Deep tunnelling of CD₃ in methylglyoxal

The CD₃ group of methylglyoxal (SMILES CC(=O)C=O), with the dihedral O–C–C–O near 180°, turns about its C–C bond. In cm⁻¹, on 2π-periodic functions,

H = −2.76 d²/dφ² + V, V = 273(1 − cos 3φ)/2 − 3(1 − cos 6φ)/2.

V was fitted to MP2/def2-TZVP energies along a relaxed scan, and F = 2.76 comes from the reduced moment of inertia; the rounded numbers define H.

The ground state, of energy E₀, has period 2π/3. The lowest level whose state gains a phase exp(2πi/3) over that angle lies higher by δ. Bound δ without subtracting two energies. All claims are about this model, not about experiment.

Bounds on E₀, δ and the integrals M and R are rounded outwards (lower ones down, upper ones up), but the tabulated q± and ψ± to the nearest. Ratios, percentages and bounds on δ come from the printed numbers.

Put θ = 3φ, let ψ be the ground state, and write M = ∫ψ² dθ and R = ∫ψ⁻² dθ over one period. Write the other state as fψ, with f(θ + 2π) = exp(2πi/3)f(θ). Then δ = min 24.84∫ψ²|f′|²/∫ψ²|f|². Over any period f changes by √3|f|, so by Cauchy–Schwarz 3|f|² ≤ R∫ψ²|f′|², and δ ≥ 74.52/(MR). Since 4·3 < 273, V rises all the way from θ = 0 to π, and ψ falls. Now try f = 1 + (exp(2πi/3) − 1)t, with t(θ) = R⁻¹∫₀^θ ψ⁻². It has |f|² = 1 − 3t(1 − t), and ψ²t ≤ θ/R up to π, so ∫ψ²|f|² ≥ M − 3π²/R and δ ≤ 74.52/(MR − 3π²).

A rough E₀ is enough. With c = cos θ, exp(1.5c) has local energy 77.61 − 99.24c + 58.89c² ≥ 35.8, which is Barta's lower bound. The state cos^6(θ/2) has ⟨c⟩ = 6/7 and energy 24.84·6²/44 + 273/14 − 3·13/(7·8) ≈ 20.32 + 19.50 − 0.70. So 35.8 ≤ E₀ ≤ 39.2.

Start at the barrier top with ψ = 1, ψ′ = 0, and follow ψ″ = qψ, q = (V − E₀)/24.84, into the well. By Sturm's comparison a larger q makes ψ larger. On 6 steps of 30°, use q₊ = (max V − 35.8)/24.84 or q₋ = (min V − 39.2)/24.84, with values of ψ± at each step's end:

θ | V | q₋ | q₊ | ψ₋ | ψ₊
180° to 150° | 273.0 to 254.0 | 8.646 | 9.549 | 2.44 | 2.62
150° to 120° | 254.0 to 202.5 | 6.574 | 8.783 | 9.54 | 12.2
120° to 90° | 202.5 to 133.5 | 3.796 | 6.711 | 30.1 | 50.3
90° to 60° | 133.5 to 66.0 | 1.079 | 3.933 | 68.2 | 162
60° to 30° | 66.0 to 17.5 | −0.8721 | 1.216 | 104 | 373
30° to 0° | 17.5 to 0.0 | −1.578 | −0.7352 | held | 589

The first entries are cosh(2.940π/6) and cosh(3.090π/6). ψ₋ is held constant from the step on which it would turn down, since the true ψ keeps rising. Integrating exactly, M ≤ 2∫ψ₊² ≤ 342000 and R ≤ 2∫ψ₋⁻² ≤ 0.686, which already proves δ ≥ 0.000317 cm⁻¹. The table refines the steps, and its starred rows use 38.833 ≤ E₀ ≤ 38.834, from 9 plane waves and a Schur complement.

steps | M | R | δ | upper/lower | time
6 | [22600, 342000] | [0.648, 0.686] | [0.000317, 0.00510] | 16 | 1 ms
20 | [61700, 155000] | [0.650, 0.662] | [0.000726, 0.00186] | 2.6 | 2 ms
100 | [84200, 116000] | [0.6521, 0.6582] | [0.000976, 0.00136] | 1.39 | 7 ms
500 | [89400, 110000] | [0.6525, 0.6577] | [0.00103, 0.00128] | 1.24 | 40 ms
2500 | [90500, 108000] | [0.6526, 0.6576] | [0.00104, 0.00127] | 1.22 | 200 ms
2500* | [92220, 92790] | [0.656991, 0.657037] | [0.0012223, 0.0012306] | 1.0068 | 200 ms
20000* | [92469, 92544] | [0.6570106, 0.6570176] | [0.0012255, 0.0012273] | 1.0015 | 1.3 s

At 2500 steps the rough E₀ accounts for 97% of ln(upper/lower). In the end E₀ is known to 0.001 cm⁻¹ and δ to 1.8×10⁻⁶, or 0.15% of itself; subtraction would need both levels to 8 digits (uncertified, it gives 0.0012262). Half a tunnelling period of the CD₃ group in methylglyoxal is about 1.4×10⁻⁸ s. Mathieu's deep-well formula 149.04·√(2/π)·s^(3/4)·exp(−4√s), with s = 273/24.84 ≈ 10.9903 and the term −3(1 − cos 6φ)/2 ignored, gives 0.00125, or 1.02 times the lower bound.

Gaps and ratios use the printed bounds unless stated. Intermediate decimals and uncertified values are each rounded from full precision. The final bounds are the row with 20000 steps, and the worked staircase is the first row.